Building the Kantorovich potential of three electrons on 12 sites of a simple cubic lattice

A finite lattice model has three electrons, at most one per site. The sites are A (1,3,0), B (1,3,1), C (1,2,2), D (0,3,2), E (1,3,2), F (1,5,2), G (1,0,3), H (2,1,3), J (1,2,3), K (1,3,3), L (1,2,4), M (1,2,5). The screened pair energy 200 exp(−r/5)/r is rounded to w = 164, 107, 82, 67, 57, 50, 40, 37, 34, 31, 27, 25, 21, 20, 14 at squared distances r² = 1, 2, 3, 4, 5, 6, 8, 9, 10, 11, 13, 14, 17, 18, 26. The mean occupations are ρ = A 0.35, B 0.25, C 0.3, D 0.35, E 0.2, F 0.2, G 0.15, H 0.3, J 0.25, K 0.25, L 0.3, M 0.1. A plan is a mixture of configurations (lists of occupied sites) with these means, and V is the least mean repulsion of any plan. No quantum state with these occupations has less.

The pair energies are
    B   C   D   E  F  G   H   J   K   L   M
A 164  57  57  67 40 20  25  34  37  21  14
B     107 107 164 57 27  37  57  67  34  21
C         107 164 37 57  82 164 107  67  37
D             164 57 31  37  82 107  50  31
E                 67 34  50 107 164  57  34
F                    14  20  34  57  27  20
G                       107  67  37  57  40
H                           107  57  82  50
J                               164 164  67
K                                   107  57
L                                       164

Given any potential u on the sites, call a configuration's repulsion minus its sum of u its net energy. If c is the lowest of the 220 net energies, averaging gives V ≥ c + Σ u_i ρ_i. Start from the Hartree potential Σ_{j≠i} w_ij ρ_j, rounded: u = A 135, B 230, C 249, D 204, E 293, F 114, G 131, H 156, J 271, K 245, L 188, M 144. The lowest are BJM, EJM, with c = 145 − 230 − 271 − 144 = −500, so V ≥ −500 + 598.5 = 98.5.

If every lowest configuration has at most k electrons in a set S, but ρ(S) > k, raising u on S by δ gains δ(ρ(S) − k), until a fuller configuration ties. Each step scans many sets for an S with a large gain. It lists the configurations that are lowest, then one that ties with them soonest and its present net energy.
1. S = CDFH has ρ = 1.15 but gets none from BJM, EJM. BHK has 1 there, at 161 − 230 − 156 − 245 = −470, so δ = 30. Now u = (135, 230, 279, 234, 293, 144, 131, 186, 271, 245, 188, 144), c = −500, V ≥ 133.
2. S = ADFGKLM has ρ = 1.7 but gets 1 from BHK, BJM, EFJ, EJM. CDM has 2 there, at 175 − 279 − 234 − 144 = −482, so δ = 18. Now u = (153, 230, 279, 252, 293, 162, 149, 186, 271, 263, 206, 162), c = −518, V ≥ 145.6.
3. S = AG has ρ = 0.5 but gets none from BHK, BJM, CDM, EFJ, EJM. BGK has 1 there, at 131 − 230 − 149 − 263 = −511, so δ = 7. Now u = (160, 230, 279, 252, 293, 162, 156, 186, 271, 263, 206, 162), c = −518, V ≥ 149.1.
4. S = ADFGH has ρ = 1.35 but gets at most 1 from BGK, BHK, BJM, CDM, EFJ, EJM. DFJ has 2 there, at 173 − 252 − 162 − 271 = −512, so δ = 6. Now u = (166, 230, 279, 258, 293, 168, 162, 192, 271, 263, 206, 162), c = −524, V ≥ 151.2.
5. S = ACGH has ρ = 1.1 but gets at most 1 from BGK, BHK, CDM, DFJ, EFJ. AEH has 2 there, at 142 − 166 − 293 − 192 = −509, so δ = 15. Now u = (181, 230, 294, 258, 293, 168, 177, 207, 271, 263, 206, 162), c = −539, V ≥ 152.7.
6. S = JL has ρ = 0.55 but gets none from AEH, BGK, BHK, CDM. ADJ has 1 there, at 173 − 181 − 258 − 271 = −537, so δ = 2. Now u = (181, 230, 294, 258, 293, 168, 177, 207, 273, 263, 208, 162), c = −539, V ≥ 153.8.
7. S = GHJLM has ρ = 1.1 but gets 1 from ADJ, AEH, AEJ, BGK, BHK, CDM, CFL. EGJ has 2 there, at 208 − 293 − 177 − 273 = −535, so δ = 4. Now u = (181, 230, 294, 258, 293, 168, 181, 211, 277, 263, 212, 166), c = −543, V ≥ 154.2.
8. S = DGHL has ρ = 1.1 but gets at most 1 from ADJ, AEH, AEJ, BGK, BHK, CDM, CFL, EGJ. CDL has 2 there, at 224 − 294 − 258 − 212 = −540, so δ = 3. Now u = (181, 230, 294, 261, 293, 168, 184, 214, 277, 263, 215, 166), c = −546, V ≥ 154.5.

No set is short now, yet the lowest configurations still can't be mixed into ρ. Maximizing over all potentials at once, a linear program, gives u = (181, 239, 278, 264, 287, 176, 184, 214, 268, 248, 217, 173), c = −540 and V ≥ 154.7. Its lowest configurations do yield a plan, which attains that bound:
probability | configuration | repulsion | sum of u
0.25 | ADJ | 57 + 34 + 82 = 173 | 713
0.2 | BHK | 37 + 67 + 57 = 161 | 701
0.2 | CFL | 37 + 67 + 27 = 131 | 671
0.1 | AEH | 67 + 25 + 50 = 142 | 682
0.1 | CDM | 107 + 37 + 31 = 175 | 715
0.1 | EGL | 34 + 57 + 57 = 148 | 688
0.05 | BGK | 27 + 67 + 37 = 131 | 671
Hence V = 0.25·173 + 0.2·161 + 0.2·131 + 0.1·142 + 0.1·175 + 0.1·148 + 0.05·131 = 154.7, which is 144.5 below the mean field, Σ_{i<j} w_ij ρ_i ρ_j ≈ 299.2. Relative to that 144.5, the gap was 39% initially, 6.3% after step 2, 2.4% after step 4, 0.62% after step 6 and 0.14% after step 8.

Since c doesn't depend on ρ, the same u is a tangent bound for every other density:
charge moved | tangent bound | exact | an optimal plan
0.05 from J to E | 154.7 + 0.05·19 = 155.65 | 155.9 | 0.2 ADJ + 0.15 BHK + 0.15 CFL + 0.1 AEH + 0.1 BGK + 0.1 CDM + 0.05 AEL + 0.05 CDL + 0.05 EFH + 0.05 EGL
0.1 from J to G | 154.7 − 0.1·84 = 146.3 | 146.3 | 0.2 CFL + 0.15 ADJ + 0.15 BGK + 0.1 ADH + 0.1 AEH + 0.1 BHK + 0.1 CDM + 0.1 EGL
0.2 from B to H | 154.7 − 0.2·25 = 149.7 | 154.8 | 0.2 AHK + 0.2 CFL + 0.15 DGJ + 0.1 ADJ + 0.1 EHM + 0.05 AEH + 0.05 BHK + 0.05 CDH + 0.05 CDL + 0.05 EHL
0.2 from E to D | 154.7 − 0.2·23 = 150.1 | 151.1 | 0.2 BHK + 0.2 CFL + 0.15 ADJ + 0.1 ADH + 0.1 ADL + 0.1 CDM + 0.1 DGJ + 0.05 BGK